Bounds along a uniform stretch of LiHe₂⁵⁺ (isosceles triangle with apex angle 90°)

Two electrons move in the continuum around fixed nuclei: Li and He(2) are each a distance R from He(1), at an angle of 90°. In atomic units Ĥ = h₁ + h₂ + 1/r₁₂ + 14.2426…/R, with h = −∇²/2 − 3/r_Li − 2/r_He(1) − 2/r_He(2), and the last term of Ĥ is the Coulomb energy among the centres. The point group is Cs, with Li at (0.64, 0, 0)R, He(1) at (−0.26, −0.45, 0)R and He(2) at (−0.70, 0.45, 0)R. Enclose the lowest singlet and triplet at R = 0.6, 1 and 2, and the two-electron levels between those sizes.

Bounds are rounded outwards (lower ones down, upper ones up), with a²L rounded down and the tangents' coefficients up. Gaps come from the printed numbers.

Certified lower bounds on the lowest few levels of h are:

R | 1a′ | 2a′ | 3a′ | 4a′ | 1a″
0.6 | −10.957 | −6.940 | −5.476 | −3.949 | −4.809
1 | −8.270 | −6.308 | −4.971 | −3.372 | −4.009
2 | −6.257 | −4.622 | −4.012 | −2.911 | −2.861

The electrons' repulsion is positive, so filling those levels gives a lower bound, called bare. Bazley's bound restores part of the repulsion, by the Cauchy–Schwarz inequality 1/r₁₂ ≥ (Q r₁₂ Q)⁻¹ on a set Q of orbital pairs. Correlated Gaussians give the upper bound. If that lies below Bazley's bound ρ on the next level of the same symmetry (or a later one, if several are treated together), their residual, weighted by the inverse kinetic energy, gives a third lower bound (Temple and Lehmann). The lowest singlet has no node and so is totally symmetric, while for other spins the lower bounds are taken over every symmetry and Gaussians are tried in the likeliest. The leading configurations' weights are uncertified. These first tables omit the Coulomb energy among the centres, and give in brackets the gap to the upper bound as a share of the trial function's mean electron repulsion W.

R | lowest singlet found | W | bare | Bazley | ρ | best enclosure
0.6 | ¹A′ (1a′)² 98% | 1.746 | −21.914 | −20.170 (6.4%) | −16.247 | [−20.0582766, −20.0581779] (0.0057%)
1 | ¹A′ (1a′)² 95%, 1a′ 2a′ 3% | 1.321 | −16.540 | −15.147 (5.9%) | −13.251 | [−15.069095, −15.068891] (0.015%)
2 | ¹A′ (1a′)² 87%, 1a′ 2a′ 10% | 1.391 | −12.514 | −10.980 (13%) | −10.314 | [−10.800219, −10.800010] (0.015%)

R | lowest triplet found | W | bare | Bazley | ρ | best enclosure
0.6 | ³A′ 1a′ 2a′ over 99% | 1.112 | −17.897 | −16.777 (2.8%) | −15.366 | [−16.746151, −16.745673] (0.043%)
1 | ³A′ 1a′ 2a′ 99% | 0.829 | −14.578 | −13.739 (2.3%) | −12.415 | [−13.719965, −13.719641] (0.039%)
2 | ³A′ 1a′ 2a′ 97% | 0.489 | −10.879 | −10.375 (14%) | −9.873 | [−10.306226, −10.305822] (0.083%)

R | triplet − singlet with Bazley's bounds | with the best
0.6 | [3.2811779, 3.424327] | [3.3120269, 3.3126036]
1 | [1.329891, 1.427359] | [1.348926, 1.349454]
2 | [0.425010, 0.674178] | [0.493784, 0.494397]

Scaling lengths by R turns R²Ĥ into a kinetic energy plus R times a fixed potential, so for the total energy R²E is concave. At each size a, adding the centres' unrounded energy gives totals L ≤ E ≤ U. Chords of a²L bound R²E from below, and the trial function, of kinetic energy T, gives the tangent a²T + a(U − T)R from above. U is raised by 0.0001, which covers the rounding of T for R ≥ a/2.

a | singlet [L, U] | T | a²L | tangent | halfway to the next size
0.6 | [3.6794, 3.6797] | 9.1094 | 1.3245 | 3.2794 − 3.2578R | E(0.8) ∈ [0.38, 1.06]
1 | [−0.8265, −0.8261] | 6.6892 | −0.8265 | 6.6892 − 7.5153R | E(1.5) ∈ [−3.5, −2.0]
2 | [−3.6789, −3.6785] | 6.8289 | −14.7156 | 27.3156 − 21.0148R | —

a | triplet [L, U] | T | a²L | tangent | halfway to the next size
0.6 | [6.9915, 6.9922] | 10.7783 | 2.5169 | 3.8802 − 2.2716R | E(0.8) ∈ [2.37, 3.16]
1 | [0.5226, 0.5231] | 8.0001 | 0.5226 | 8.0001 − 7.4770R | E(1.5) ∈ [−2.8, −1.4]
2 | [−3.1850, −3.1844] | 6.3880 | −12.7400 | 25.5520 − 19.1448R | —